Cutting an acyclic C₁₂H₁₄ non-Kekulé diradical into fragments: lower bounds in the Hubbard model

The molecule is C₁₂H₁₄, with the SMILES [CH2]C([CH2])=CC(=C)C=CC(=C)C=C. Its 12 carbons, numbered in that order, have one π orbital each, and the 11 bonds are 1–2–3, 4–5–6, 7–8–9–10, 11–12, 2–4, 5–7 and 9–11. The Hamiltonian is H = −t Σ hᵢⱼ + U Σ nᵢ↑nᵢ↓, where hᵢⱼ = Σσ (c†ᵢσ cⱼσ + h.c.) hops along a bond. Here t = 1 and U = 3, so energies are in units of t.

We bound E₀, the lowest energy of this finite lattice model with 12 π electrons, using interacting pieces of at most five atoms.

Bounds are rounded outwards (lower ones down, upper ones up), unless marked “about”. Gaps and percentages come from the printed numbers.

From above, the best determinant found, with Sᶻ = 1, gives −6.397 and a Lanczos vector of spin 1 over 853,776 determinants gives E₀ ≤ −7.399, with a hopping energy of −11.5. For a lower bound, put xᵢ = nᵢ − 1 and qᵢ = xᵢ²/2. Since Σxᵢ = 0, the on-site terms equal 3Σqᵢ. If H is cut into pieces, E₀ is at least the sum of their lowest eigenvalues, each taken over all electron numbers N and spins S (Anderson's bound).

Start with the stars (an atom and its neighbours). A piece that lies inside a larger one is dropped. Each term is shared equally among those of the seven pieces that contain it. Like pieces share a row.

piece | how many | N, S | energy ≥
−(h₁₂ + h₂₃) − (1/2)h₂₄ + 3(q₁ + q₃) + (3/2)q₂ + q₄ | 1 | 4, 1 | −1.86719
−(1/2)(h₂₄ + h₄₅) + (3/2)q₂ + q₄ + q₅ | 1 | 3, 1/2 | −0.86232
−(1/2)(h₄₅ + h₅₇) − h₅₆ + q₄ + q₅ + q₇ + 3q₆ | 1 | 4, 1 | −1.60346
−(1/2)(h₅₇ + h₇₈) + q₅ + q₇ + q₈ | 2 | 3, 1/2 | −0.91005
−(1/2)(h₈₉ + h₉,₁₁) − h₉,₁₀ + q₈ + q₉ + 3q₁₀ + (3/2)q₁₁ | 1 | 4, 1 | −1.57893
−(1/2)h₉,₁₁ − h₁₁,₁₂ + q₉ + (3/2)q₁₁ + 3q₁₂ | 1 | 3, 1/2 | −1.33773

So E₀ ≥ −1.86719 − 0.86232 − 1.60346 − 2×0.91005 − 1.57893 − 1.33773 = −9.06973. The pieces' ground states disagree: ⟨h₄₅⟩ is 0.79 in {4, 5, 6, 7} but 1.38 in {2, 4, 5} (the symmetry-averaged trial state has 0.95), and ⟨q₉⟩ is 0.049 in {9, 11, 12} but 0.174 in {8, 9, 10, 11} (the trial state has 0.148). Moving a little of a term to the piece where it contributes the higher energy raises the sum.

The next table tunes the shares, then adds a free-electron piece that spans the whole graph (its minimum is −Σ|one-electron levels|), and then lets overlapping pieces trade terms Sᵢ·Sⱼ, xᵢxⱼ and longer hops that cancel in the sum.

pieces | how many | atoms in each | equal | tuned | free piece | trades | gap/hopping energy | seconds
bonds | 11 | 2 | −14.852 | −14.770 | −11.121 | −11.121 | 32% | 0.9
stars | 7 | 3–4 | −9.070 | −8.044 | −8.044 | −7.993 | 5.2% | 1.3
connected triples | 13 | 3 | −10.124 | −9.312 | −9.125 | −9.059 | 14% | 2.5
connected sets of four | 14 | 4 | −9.908 | −8.010 | −8.010 | −7.784 | 3.3% | 6.0
bonds with all their neighbours | 6 | 4–5 | −8.933 | −7.746 | −7.746 | −7.625 | 2.0% | 4.1

For the bonds with all their neighbours, the three steps remove 77%, 0% and 8% of the equal shares' gap. Without the free piece, the tuned bonds do worse than simply dropping U, which gives about −13.49.

Here is a whole certificate on the bonds with all their neighbours, with the shares from the column “tuned” rounded. Two pieces are left with no terms. A piece's slack is its mean in the trial state less its bound.

piece | copies | N, S | energy ≥ | slack
−(h₁₂ + h₂₃ + h₂₄) − 0.3h₄₅ + 3(q₁ + q₂ + q₃) + 2.55q₄ − 0.3q₅ | 1 | 5, 1/2 | −2.196 | 0.080
−0.7h₄₅ − (h₅₆ + h₅₇) − 0.45h₇₈ + 0.45q₄ + 3.3q₅ + 3q₆ + 2.75q₇ + 0.1q₈ | 1 | 5, 1/2 | −2.194 | 0.153
−0.55h₇₈ − 0.8h₈₉ − 0.7h₉,₁₀ − 0.3h₉,₁₁ + 0.25q₇ + 2.95q₈ + 1.95q₉ + 2.1q₁₀ − 0.05q₁₁ | 1 | 4, 0 or 6, 0 | −1.723 | 0.101
−0.2h₈₉ − 0.3h₉,₁₀ − 0.7h₉,₁₁ − h₁₁,₁₂ − 0.05q₈ + 1.05q₉ + 0.9q₁₀ + 3.05q₁₁ + 3q₁₂ | 1 | 5, 1/2 | −1.641 | 0.021

So E₀ ≥ −2.196 − 2.194 − 1.723 − 1.641 = −7.754. The slacks add up to 0.355, which is this certificate's gap, and 43% of that lies in the piece on {4, 5, 6, 7, 8}. The best entry in the table of all the cuts gives −7.625 ≤ E₀ ≤ −7.399.